Magnetization steps of spins 1 on a closed ladder of 5 rungs with crossed diagonals

All 10 sites have spin s = 1. H = Σ J Sᵢ·Sⱼ over 25 bonds:
J = 1 on the path 1–2–…–10, 1–5, 1–6, 1–7, 1–10, 2–6, 2–7, 2–8, 3–7, 3–8, 3–9, 4–8, 4–9, 4–10, 5–9, 5–10, 6–10
Bound the lowest energy E(S) of each total spin. With M the total Sᶻ, which M are provably the ground state's in H − hM?

Bounds on E(S) are rounded outwards (lower ones down, upper ones up), and the largest ε is rounded up. Gaps, steps and percentages come from the printed numbers.

The polarized state has E(10) = 25×1 = 25. A magnon Σ uᵢS⁻ᵢ lowers this by ε if εuᵢ = Σⱼ J sⱼ(uᵢ − uⱼ). Here Σⱼ J sⱼ is 5 on every site, which leads to ε(ε − 6)⁵(ε² − 10ε + 20)² = 0. The largest ε is the top root of ε² − 10ε + 20, just under 7.2361 (2-fold). With each spin split into 2s spins 1/2, magnons are bosons whose hard cores and SᶻSᶻ repulsion (J > 0) only raise the energy, so E(10 − k) ≥ 25 − 7.2361k, and ε is the saturation field.

For S = 5, split H − 4M into solvable pieces, whose minima add up to a lower bound. S(A) sums the spins on the sites A, and a ⊗ b → c gives the sizes of two spins and of their sum. M′ is a piece's own M:
  −S₁·S₆ is least at 1 ⊗ 1 → 2: −1; likewise S₂·S₇, S₃·S₈, S₄·S₉ and S₅·S₁₀
  0.5 S(1,2,6,7)² − 2M′ is least at spin 1: 0.5×2 − 2×1 = −1; likewise S(1,5,6,10)², S(2,3,7,8)², S(3,4,8,9)² and S(4,5,9,10)²
Bonds in several pieces get their full J: 2×1 − 1 = 1 on 1–6 (and bonds equivalent by symmetry). The pieces' fields total 2×2 = 4 on every site. Subtract the squares' s(s+1) terms, 20. The sum is −5×1 − 5×1 − 20 = −30, so at M = S, E(S) ≥ −30 + 4S.

A moment bound minimizes ⟨H⟩ requiring only ⟨O†O⟩ ≥ 0 for spin polynomials O of a given degree (at degree 3, scalars and vectors on connected sites), and that S² acts as S(S+1) in the moments used. From degree 2 it also uses two facts about a sector's lowest state: ⟨[H, Sᵢ·Sⱼ×Sₖ]⟩ = 0, and ⟨[O, [H, O]]⟩ ≥ 0 for O = Σ c Sᵢ·Sⱼ. At S = 5 the sizes are 3 (<0.1 s), 29 (<0.1 s) and 136 (0.2 s) moments. Certified bounds on E(S), with the pieces retuned for each S:
S | multiplets | magnons ≥ | pieces ≥ | degree 1 ≥ | degree 2 ≥ | degree 3 ≥ | trial ≤
9 | 9 | 17.763 | 17.000 | 10.201 | 17.466 | 17.762 | 17.764
8 | 45 | 10.527 | 9.000 | 3.689 | 10.665 | 10.900 | 11.203
7 | 155 | 3.291 | 2.000 | −2.100 | 4.608 | 4.911 | 5.333
6 | 405 | −3.945 | −4.000 | −7.165 | −0.699 | −0.340 | 0.160
5 | 837 | −11.181 | −10.000 | −11.507 | −5.252 | −4.859 | −4.334
4 | 1398 | −18.417 | −14.000 | −15.125 | −9.034 | −8.634 | −8.082
3 | 1890 | −25.653 | −18.000 | −18.020 | −11.962 | −11.654 | −11.149
2 | 2025 | −32.889 | −20.500 | −20.190 | −14.078 | −13.912 | −13.512
1 | 1585 | −40.125 | −21.500 | −21.638 | −15.486 | −15.399 | −15.177
0 | 603 | −47.361 | −22.500 | −22.361 | −16.189 | −16.140 | −16.139

Relative to the spectrum's width, about 25 + 16.139 = 41.139, the worst gaps to the trial energies are 76% for magnons (at S = 0), 17% for pieces (at S = 2), 18% for degree 1 (at S = 9), 2.3% for degree 2 (at S = 4) and 1.3% for degree 3 (at S = 4).

M = S is lowest wherever its trial energy − hS is below the lower bound − hS′ of every other spin S′. That proves these steps below saturation:
  M = 0 between h = 0 and −15.399 + 16.139 = 0.74
  M = 1 between h = −15.177 + 16.14 = 0.963 and −13.912 + 15.177 = 1.265
  M = 8 between h = 11.203 − 4.911 = 6.292 and 17.763 − 11.203 = 6.56
  M = 9 between h = 17.764 − 10.9 = 6.864 and 25 − 17.764 = 7.236
The widest of these, at M = 0, spans 10% of the saturation field. The table leaves M = 2, 3, 4, 5, 6 and 7 undecided.